A particle in a heptomino

· A B C ·
D E · F G

A to G are unit squares. Bound the lowest eigenvalue λ of the continuum −∇² in the lettered region, with ψ = 0 on its walls. Where is the coarse lower bound's slack?

Bounds are rounded outwards (lower ones down, upper ones up). Gaps come from the printed bounds.

Enlarging the region lowers λ, so the enclosing 5×2 box gives λ ≥ π²(1/25 + 1/4) ≥ 2.862. Rounding it into a disc of the same area 7 also lowers it (Faber–Krahn), so λ ≥ 2.4048²π/7 ≥ 2.595. Along a wall-to-wall chord of length ℓ, the kinetic energy is at least π²/ℓ² per unit probability. Summed over the axis-parallel chords through a point, 1/ℓ² is 1/9 + 1/4 = 13/36 in A and C; 1/4 + 1/4 = 1/2 in E and F; 1/9 + 1 = 10/9 in B; 1/4 + 1 = 5/4 in D and G. So λ ≥ 13π²/36 ≥ 3.564.

The inscribed 3×1 rectangle ABC gives λ ≤ 10π²/9 ≤ 10.97. A better trial state mixes the normalized ground states of four rectangles, each extended by zero: u₁ on ABC (3×1, level 10.97), u₂ on AE (1×2, level 12.34), u₃ on CF (1×2, level 12.34) and u₄ on DE (2×1, level 12.34). Where they overlap, (∫uᵢuⱼ, ∫∇uᵢ·∇uⱼ) is (0.214, 0.767) for u₁u₂ and u₁u₃; (0.360, 1.78) for u₂u₄. These are rounded to the safe side, and ψ = 10u₁ + 7u₂ + 5u₃ + 4u₄ has ∫ψ² ≥ 261.52 and ∫|∇ψ|² ≤ 2491.36, so λ ≤ 9.527.

Hersch's method gives each shared edge its own number p, and adds p∫ψ² over that edge to the energy on one side and −p∫ψ² on the other, which changes nothing in total. Each square then separates into intervals with these Robin coefficients at their ends (∞ at walls), and λ is at least the lowest square's level. The table gives each interval's two coefficients and its ground state, with rounded constants and coordinates measured within the square, and adds up the exact levels, each rounded down.

square | x ends: ground state | y ends: ground state | level ≥
A | (∞, 1.1): sin(2.06x) | (0.2, ∞): sin(1.69(1−y)) | 4.24 + 2.85 = 7.09
B | (−1.1, −1.1): cosh(1.63x − 0.82) | (∞, ∞): sin(πy) | −2.67 + 9.86 = 7.19
C | (1.1, ∞): sin(2.06(1−x)) | (0.2, ∞): sin(1.69(1−y)) | 4.24 + 2.85 = 7.09
D | (∞, −1.8): sinh(1.68x) | (∞, ∞): sin(πy) | −2.82 + 9.86 = 7.04
E | (1.8, ∞): sin(2.25(1−x)) | (∞, −0.2): sin(1.43y) | 5.04 + 2.05 = 7.09
F | (∞, 1.8): sin(2.25x) | (∞, −0.2): sin(1.43y) | 5.04 + 2.05 = 7.09
G | (−1.8, ∞): sinh(1.68(1−x)) | (∞, ∞): sin(πy) | −2.82 + 9.86 = 7.04

Hence λ ≥ 7.04, set by D and G. Subdividing tightens this. Each row below uses the optimal p on its grid for the lower bound, and Rayleigh–Ritz with piecewise biquadratic functions for the upper one. Graded parts grow as 1:3:5:… from both ends.

parts per side | numbers p | functions | lower | upper | gap/upper | time
1 | 6 | 13 | 7.11 | 8.64 | 18% | 5 ms
2 equal | 40 | 81 | 7.65 | 8.50 | 10% | 9 ms
4 equal | 192 | 385 | 8.03 | 8.42 | 4.6% | 20 ms
8 equal | 832 | 1665 | 8.22 | 8.40 | 2.1% | 70 ms
8 graded | 832 | 1665 | 8.293 | 8.381 | 1.0% | 60 ms
16 graded | 3456 | 6913 | 8.352 | 8.378 | 0.31% | 0.3 s

The certificate's 7.04 closes 72% of the gap between the chords' 3.564 and the upper bound 8.378.

With undivided squares, the best p makes all 7 levels equal, and their Lagrange multipliers act as probabilities. On the best trial state the 7 inequalities have a total slack of 8.378 − 7.11 ≈ 1.3. The shares, uncertified, are:

square | multiplier | trial probability | slack
A, C (each) | 19.9% | 21.8% | 25.8%
B | 17.3% | 17.3% | 5.6%
E, F (each) | 17.2% | 16.5% | 19.6%
D, G (each) | 4.2% | 3.0% | 1.8%
sum as rounded | 99.9% | 99.9% | 100.0%